Conditions for an energy difference from 2-RDM bounds: 6 electrons in 5 orbitals of methoxyamine with its O–N bond stretched to 2.15 Å

Methoxyamine (CH₅NO, SMILES CON), with its O–N bond stretched from 1.43 to 2.15 Å. Bond lengths in Å: N–H7 1.02. We keep 6 electrons in 5 localized RHF/6-31G* orbitals, and freeze the other 20. Filled in the mean field: 1 = σ(N–H7), 2 = σ(O–N), 3 = sp(N). Empty: 4 = σ*(O–N), 5 = σ*(N–H7).

H = Σ h_pq E_pq + ½ Σ (pq|rs)(E_pq E_rs − δ_qr E_ps), where E_pq = a_p†a_q + b_p†b_q, and a and b annihilate up and down electrons. Our bounds are for this finite model, defined by these rounded integrals, with h_pq = h_qp, (pq|rs) = (qp|rs) = (rs|pq) and all others zero. Repulsion integrals under 10 were replaced by their mean field. All energies are in millihartree.
h11 = −3363, h22 = −2424, h33 = −3123, h44 = −2509, h55 = −2246, h12 = −51, h13 = −197, h14 = 36, h15 = −443, h23 = −83, h24 = 552, h25 = −24, h34 = 34, h35 = −47, h45 = −3
(11|11) = 781, (11|22) = 366, (11|33) = 522, (11|44) = 444, (11|55) = 680, (22|22) = 515, (22|33) = 394, (22|44) = 512, (22|55) = 336, (33|33) = 767, (33|44) = 486, (33|55) = 492, (44|44) = 558, (44|55) = 407, (55|55) = 660
(12|12) = 19, (13|13) = 31, (14|14) = 30, (15|15) = 169, (23|23) = 26, (24|24) = 212, (25|25) = 10, (34|34) = 45, (35|35) = 33, (45|45) = 18
(11|13) = 19, (11|15) = 57, (11|24) = −159, (11|25) = 17, (11|34) = 12, (11|35) = 39, (22|12) = 20, (22|14) = −18, (22|15) = 66, (22|23) = 20, (22|24) = 57, (22|34) = −29, (33|13) = 34, (33|15) = 138, (33|24) = −174, (33|35) = −13, (33|45) = 23, (44|12) = 15, (44|13) = 13, (44|14) = −13, (44|15) = 104, (44|23) = 13, (44|34) = −22, (55|12) = −10, (55|24) = −140, (55|25) = 16, (55|35) = 31
(12|14) = −23, (12|15) = 11, (12|23) = 10, (12|34) = −14, (12|45) = −15, (13|15) = 18, (13|35) = 23, (14|23) = −13, (14|25) = −13, (14|34) = 18, (14|45) = 20, (15|24) = −57, (15|35) = −12, (23|34) = −33, (25|45) = −12, (34|45) = 10

Let Δ be the energy of the lowest triplet with 6 electrons less that of the lowest singlet with 6, which is a spin gap within these orbitals. The difference of two lower bounds only estimates Δ. A rigorous window takes each lower bound against the other state's upper bound, so its width is the sum of the two gaps. Which conditions narrow it? The variational 2-RDM (two-electron reduced density matrix) lower bound, or bootstrap, is a semidefinite program. Its unknowns are the one- and two-body moments (expectation values), and it minimizes ⟨H⟩ under conditions that the true state meets. The moments that it finds, the minimizer, need not be those of any state. They can be taken real, and averaged over spin rotations. For an open shell, averaging over rotations makes the program smaller but the bound weaker. We start with the sum rules ⟨N⟩ = 6, ⟨E_pq N⟩ = 6⟨E_pq⟩ and ⟨S²⟩ = 0 for the singlet, or ⟨N⟩ = 6, ⟨E_pq N⟩ = 6⟨E_pq⟩ and ⟨S²⟩ = 2 for the triplet, and with ⟨O†O⟩ ≥ 0 for every O that removes two electrons (the P condition), adds two (Q) or moves one (G). At each step we try further conditions, going on to larger ones, up to a limit, if none gains much. We shortlist them by their results, and from that list keep for both states the cheapest that narrows the window at least three quarters as much as the best. Where a cost differs between the states we give the larger.

For orbital 1, say, α1 = a1†a1, β1 = b1†b1, α1′ = 1 − α1, n1 = E11, m1 = 2 − n1, q1 = n1 − 1, S1 is its spin, and z1, s1 and d1 project on zero, single and double occupation. Numbers are computed in floating point unless they are called proved. Proved bounds are rounded outwards. Unproved energies and gains can be off by 1 in their last digit, as we round them so that they add up. Working uses the printed numbers, an expectation value given without working uses the unrounded moments, and a 0 may be a small number rounded.

The upper bounds come from trial states. Their main configurations are given as the number of electrons in each orbital, with their weights rounded down.
With 6 electrons, the lowest singlet eigenvector is at −10885.880, with 22200 84.7%, 20220 12.4%, 21120 0.69%, 02202 0.69%, 11211 0.28%, 22110 0.28%.
With 6 electrons, the lowest triplet eigenvector is at −10818.799, with 21210 73.4%, 22110 19.2%, 21120 3.7%, 12210 1.3%, 01212 0.63%, 11220 0.43%.
They put Δ at 67.081.

Step 1. P, Q and G leave gaps of 3.335 and 4.416. So the difference of the two lower bounds has an error of −1.081, and the window on Δ has width 7.751.

We look at the singlet. We show a few of the moments, rounded, in units of 10⁻⁴. We mostly pick ones that differ a lot from the trial state's, or that a test below depends on.
moment | meaning | trial state | minimizer
d5 | σ*(N–H7) doubly occupied | 94 | 118
m1n4 | holes in σ(N–H7) times electrons in σ*(O–N) | 98 | 182
m2n5 | holes in σ(O–N) times electrons in σ*(N–H7) | 102 | 179
n4n5 | electrons in σ*(O–N) times electrons in σ*(N–H7) | 100 | 207
E51² | a pair from σ(N–H7) to σ*(N–H7) | −1807 | −1943
E21E54 | electrons from σ(N–H7) to σ(O–N) and from σ*(O–N) to σ*(N–H7) | 455 | 612
E51E42 | electrons from σ(N–H7) to σ*(N–H7) and from σ(O–N) to σ*(O–N) | 668 | 842
Against the trial state, the minimizer changes the terms of H that move no electrons by +3.46. Among the others, it saves most on moving two electrons from σ(N–H7) and σ(O–N) to σ*(O–N) and σ*(N–H7) (−2.34), then a pair from σ(N–H7) to σ*(N–H7) (−2.30), then a pair from σ(N–H7) to σ*(O–N) (−0.72).

To find the numbered tests, we scan thousands of simple inequalities at the minimizer, and pick a few that it breaks, favouring short ones with a large estimated gain.

Erdahl's T2 condition is ⟨O†O + OO†⟩ ≥ 0 for any sum O of products of a creator followed by two annihilators. The three-body terms cancel.
(1) This tests the amplitude for moving two electrons from σ(N–H7) and σ*(O–N) to σ(O–N) and σ*(N–H7) with the T2 operators u = b5†a1a5, v = b4†a2a5 and w = b5†a1a4, writing (u,v) for ⟨u†v + vu†⟩.
(u,u) = ⟨α1α5β5′ + α1′α5′β5⟩ = ⟨½ n5 − d5 + ⅔ S1·S5⟩ = ½(262) − 118 + ⅔(−13) ≈ 4.3
(v,v) = ⟨α2β4′α5 + α2′β4α5′⟩ = ⟨½ n5 + ¼ m2n4 − ¼ m2n5 − ¼ n4n5 + ⅓ S2·S4 + ⅓ S2·S5 + ⅓ S4·S5⟩ = ½(262) + ¼(5251) − ¼(179) − ¼(207) + ⅓(−21) + ⅓(8) + ⅓(−14) ≈ 1338
(w,w) = ⟨α1α4β5′ + α1′α4′β5⟩ = ⟨½ n4 − ¼ m1n4 + ¼ m1n5 − ¼ n4n5 + ⅓ S1·S4 + ⅓ S1·S5 + ⅓ S4·S5⟩ = ½(2800) − ¼(182) + ¼(452) − ¼(207) + ⅓(2) + ⅓(−13) + ⅓(−14) ≈ 1407
(u,v) = ⟨−a2†b5†b4a1⟩ = ⟨−⅓ E21E54 − ⅙ E51E24⟩ = −⅓(612) − ⅙(−387) = −139.5
(u,w) = ⟨a5†a4 − a5†a4α1′ − a5†a4β5⟩ = ⟨½ E54 − ½ E54n5 − ⅙ E54m1 − ⅙ E51E14⟩ = ½(−134) − ½(4) − ⅙(−11) − ⅙(−12) ≈ −65
(v,w) = 0
For O = 20u + 2v + w, (O,O) = 400(4.3) + 4(1338) + 1407 + 80(−139.5) + 40(−65) + 4(0) = −5281, which is impossible. The trial state gives 1982. Mixing in 5281/7263 ≈ 73% of the trial state would repair it, so alone it can close at most that much of the gap.

We look at the triplet.
moment | meaning | trial state | minimizer
s2 | σ(O–N) singly occupied | 7902 | 7706
z1 | σ(N–H7) empty | 82 | 115
m1n5 | holes in σ(N–H7) times electrons in σ*(N–H7) | 379 | 511
S1·S4 | spin correlation of σ(N–H7) and σ*(O–N) | 38 | 85
E51² | a pair from σ(N–H7) to σ*(N–H7) | −1762 | −2006
Against the trial state, the minimizer changes the terms of H that move no electrons by +7.44. Among the others, it saves most on moving a pair from σ(N–H7) to σ*(N–H7) (−4.11), then a pair from σ(O–N) to σ*(O–N) (−1.94), then two electrons from σ(N–H7) and σ(O–N) to σ*(O–N) and σ*(N–H7) (−1.49).

(2) The spin of σ*(O–N) can couple to σ(N–H7) only while that holds one electron, and S1·S4 is −¾ in a singlet and ¼ in a triplet. So S1·S4 ≤ ¼ s1.
⟨¼ s1 − S1·S4⟩ = ¼(226) − 85 = −28.5, which is impossible. The trial state gives 18.5.

(3) This tests the amplitude for moving an electron from σ*(O–N) to σ*(N–H7) with the T2 operators u = E41a5, v = E21a5 and w = E41a4.
(u,u) = ⟨½ m1 + ½ n5 + ½ m1q4 − ½ m1n5 − ½ q4n5 − 2 S1·S4⟩ = 2
(v,v) = ⟨½ m1 + ½ n5 + ½ m1q2 − ½ m1n5 − ½ q2n5 − 2 S1·S2⟩ = 129
(w,w) = ⟨½ + ½ q4 + ½ s4 − 2 S1·S4⟩ = 9667
(u,v) = ⟨−½ E42n5 + E41E12⟩ = −98
(u,w) = ⟨½ E54 + ½ E54m4 − ½ E54m1⟩ = −701
(v,w) = ⟨−½ E42E54⟩ = 104
For O = 15u + 6v + w, (O,O) = 225(2) + 36(129) + 9667 + 180(−98) + 30(−701) + 12(104) = −22661, which is impossible. The trial state gives 6781. So alone it can close at most 22661/29442 ≈ 77% of the gap.

T1 is like T2, but for products of three annihilators. T2′ extends T2 by letting each of its two squares add its own single annihilators, on any of the same orbitals, to O. Three sets in braces give the orbitals for each of O's three factors. Doublet or quartet limits O to that spin. We can ask that a few orbitals have a positive reduced density matrix, with only the electron numbers and spins that the other orbitals can complete. Its higher moments are new unknowns, shared with any other condition on those orbitals.
A condition's cost is its number of Lagrange multipliers: one for an equation or inequality, and r(r + 1)/2 for each spin block with r rows, which makes 1000 for P, Q and G. Its gain is the rise in the bound when we add it and solve again.
To search for good orbitals for a type of condition, we estimate the gains of many choices for one state, solve with up to three of the most promising, and list the best for that state. Other candidates may just take the orbitals of a numbered test. In all we solve with 12 conditions, and list 9.
condition | cost | singlet's gain | triplet's gain | error | width
(1) alone | 1 | 0.335 | 0.000 | −1.416 | 7.416
(3) alone | 1 | 0.000 | 0.304 | −0.777 | 7.447
(1) with any coefficients | 6 | 0.343 | 0.000 | −1.424 | 7.408
(3) with any coefficients | 6 | 0.001 | 0.304 | −0.778 | 7.446
density matrix of {1,4} | 15 | 0.000 | 0.325 | −0.756 | 7.426
(2) for every choice of orbitals | 20 | 0.005 | 0.294 | −0.792 | 7.452
doublet T1 on {5}{1,4}{2,4} | 28 | 0.012 | 0.795 | −0.298 | 6.944
T1 on {1}{1,5}{2,3,4,5} | 72 | 0.492 | 1.195 | −0.378 | 6.064
T2′ on {2,4}†{1}{5} | 81 | 0.030 | 0.301 | −0.810 | 7.420
We keep T1 on {1}{1,5}{2,3,4,5}, and the gaps become 2.843 and 3.221.

Step 2. The triplet has the larger gap.
moment | meaning | trial state | minimizer
m3 | holes in sp(N) | 2348 | 2507
q2 | excess electrons in σ(O–N) | 2087 | 2240
s2 | σ(O–N) singly occupied | 7902 | 7747
E31 | an electron from σ(N–H7) to sp(N) | 690 | 756
E42 | an electron from σ(O–N) to σ*(O–N) | −928 | −992

The negative eigenvalues of the whole T1 matrix, over spin orbitals, add up to −358 in those units, with most weight on products of the orbitals 145 (18%), 135 (14%), 125 (12%) and 155 (7%). Those of T2 add up to −1626, led by 5†45 (8%), 5†15 (7%), 4†15 (7%) and 3†15 (6%).

Braces limit O to some orbitals.
We solve with 18 conditions, and list 8.
condition | cost | singlet's gain | triplet's gain | error | width
T1 on {4}{5}{1,2,5} | 18 | 0.000 | 0.057 | −0.321 | 6.007
T1 on {1,3,5} | 37 | 0.229 | 0.106 | −0.501 | 5.729
quartet T2 on {1,2,5}†{1,5}{4,5} | 45 | 0.181 | 0.000 | −0.559 | 5.883
quartet T2 on {2,5}†{1,4,5}{2,4,5} | 78 | 0.073 | 0.127 | −0.324 | 5.864
quartet T2 on {2,4,5}†{1,4,5}{2,4,5} | 171 | 0.413 | 0.197 | −0.594 | 5.454
T1 on {1,2,4,5} | 220 | 0.489 | 1.046 | +0.179 | 4.529
T2′ on {5}†{2,4}{1,2,4,5} | 225 | 0.011 | 0.263 | −0.126 | 5.790
T1 on {1,5}{3,5}{2,3,4,5} | 238 | 0.302 | 0.683 | +0.003 | 5.079
We keep T1 on {1,2,4,5}, and the gaps become 2.354 and 2.175.

Step 3. The singlet has the larger gap.
moment | meaning | trial state | minimizer
d5 | σ*(N–H7) doubly occupied | 94 | 107
m3 | holes in sp(N) | 148 | 193
m3n5 | holes in sp(N) times electrons in σ*(N–H7) | 37 | 110
S1·S5 | spin correlation of σ(N–H7) and σ*(N–H7) | −10 | −16
E51E42 | electrons from σ(N–H7) to σ*(N–H7) and from σ(O–N) to σ*(O–N) | 668 | 859

(4) This tests the amplitude for moving an electron from σ(O–N) to σ*(N–H7) with the T2 operators u = b5†a4a5, v = b1†a1a4 and w = b5†a2a4.
(u,u) = ⟨α4α5β5′ + α4′α5′β5⟩ = ⟨½ n5 − d5 + ⅔ S4·S5⟩ = 4
(v,v) = ⟨α1β1′α4 + α1′β1α4′⟩ = ⟨½ m1 − z1 + ⅔ S1·S4⟩ = 27
(w,w) = ⟨α2α4β5′ + α2′α4′β5⟩ = ⟨½ n4 − ¼ m2n4 + ¼ m2n5 − ¼ n4n5 + ⅓ S2·S4 + ⅓ S2·S5 + ⅓ S4·S5⟩ = 65
(u,v) = ⟨a1†b5†b1a5⟩ = ⟨−⅔ S1·S5⟩ = 11
(u,w) = ⟨−a5†a2α4 + a5†a2β5⟩ = ⟨½ E52n5 − ⅙ E52n4 + ⅙ E42E54⟩ = −10
(v,w) = ⟨−a1†b5†b1a2⟩ = ⟨⅙ E52m1 − ⅓ E51E12⟩ = 4
For O = 7u − 3v + w, (O,O) = 49(4) + 9(27) + 65 − 42(11) + 14(−10) − 6(4) = −122, which is impossible. The trial state gives 174.

We solve with 14 conditions, and list 7.
condition | cost | singlet's gain | triplet's gain | error | width
(4) with any coefficients | 6 | 0.025 | 0.000 | +0.154 | 4.504
doublet T1 on {2}{1,3,4}{2,3,4} | 66 | 0.190 | 0.000 | −0.011 | 4.339
T2 on {1,5}†{4}{1,2,5} | 99 | 0.065 | 0.000 | +0.114 | 4.464
density matrices of {1,3,5} and {2,4,5} | 182 | 0.785 | 0.756 | +0.150 | 2.988
T1 on {1,3,4,5} | 220 | 0.504 | 0.551 | +0.226 | 3.474
T2′ on {1,2,4}†{5}{1,2} | 231 | 0.045 | 0.000 | +0.134 | 4.484
T2′ on {3,5}†{5}{1,3,4} | 231 | 0.000 | 0.007 | +0.186 | 4.522
We keep the density matrices of {1,3,5} and {2,4,5}, and the gaps become 1.569 and 1.419.

Step 4. The singlet has the larger gap.
moment | meaning | trial state | minimizer
m3 | holes in sp(N) | 148 | 176
m3n5 | holes in sp(N) times electrons in σ*(N–H7) | 37 | 96
n4n5 | electrons in σ*(O–N) times electrons in σ*(N–H7) | 100 | 161
E51² | a pair from σ(N–H7) to σ*(N–H7) | −1807 | −1846
E51E42 | electrons from σ(N–H7) to σ*(N–H7) and from σ(O–N) to σ*(O–N) | 668 | 780

We solve with 15 conditions, and list 7.
condition | cost | singlet's gain | triplet's gain | error | width
T1 on {2}{2,3,4}{3,4,5} | 72 | 0.085 | 0.007 | +0.072 | 2.896
quartet T2 on {2,3,4}†{1,4,5}{2,4,5} | 171 | 0.129 | 0.000 | +0.021 | 2.859
density matrices of {1,2,4} and {1,4,5} | 182 | 0.128 | 0.337 | +0.359 | 2.523
T1 on {1,2,3,4} | 220 | 0.153 | 0.056 | +0.053 | 2.779
quartet T2 on {1,2,3,4,5}†{1,4,5}{2,4,5} | 465 | 0.681 | 0.001 | −0.530 | 2.306
density matrix of {1,2,4,5} | 475 | 1.118 | 0.820 | −0.148 | 1.050
T1 on {1,2}{1,3,4,5}{2,3,4,5} | 573 | 0.510 | 0.273 | −0.087 | 2.205
We keep the density matrix of {1,2,4,5}, and the gaps become 0.451 and 0.599.

Step 5. The triplet has the larger gap.
moment | meaning | trial state | minimizer
m3 | holes in sp(N) | 2348 | 2369
n5 | electrons in σ*(N–H7) | 275 | 284
m3n5 | holes in sp(N) times electrons in σ*(N–H7) | 81 | 97
E51 | an electron from σ(N–H7) to σ*(N–H7) | −462 | −461
E53 | an electron from sp(N) to σ*(N–H7) | 162 | 145

We solve with 17 conditions, and list 8.
condition | cost | singlet's gain | triplet's gain | error | width
T1 on {1,5}{1,3,5}{2,3,5} | 146 | 0.000 | 0.131 | −0.017 | 0.919
doublet T1 on {1,5}{1,3,4}{3,4,5} | 171 | 0.004 | 0.129 | −0.023 | 0.917
T1 on {1,2,3,5} | 220 | 0.002 | 0.146 | −0.004 | 0.902
quartet T2 on {1,3,5}†{1,3,4,5}{2,3,4,5} | 465 | 0.153 | 0.018 | −0.283 | 0.879
T1 on {3,4}{1,2,3,5}{1,2,4,5} | 573 | 0.106 | 0.121 | −0.133 | 0.823
T2′ on {3,4,5} | 606 | 0.000 | 0.000 | −0.148 | 1.050
all of T1 | 875 | 0.163 | 0.430 | +0.119 | 0.457
quartet T2 | 1275 | 0.356 | 0.045 | −0.459 | 0.649
We keep all of T1, and the gaps become 0.288 and 0.169.

For comparison, P, Q and G would leave 0.989 and 0.906 with all of T1 at a cost of 875, or 0.032 and 0.127 with all of T2′ at a cost of 10455.

For the member of the multiplet with Sz = S, which S₊ annihilates, instead of the average over rotations, P, Q and G alone would cost 2795 and leave an energy gap of 0.037 for the triplet.

For the conditions that we kept, the Lagrange multipliers write H as a constant plus terms with nonnegative expectation values (a sum-of-squares certificate, too long to print). Rounding them and the trial states, checking in exact arithmetic and rounding the result outwards proves −10886.168 ≤ E(singlet) ≤ −10885.879 and −10818.968 ≤ E(triplet) ≤ −10818.798.
So 66.911 ≤ Δ ≤ 67.370.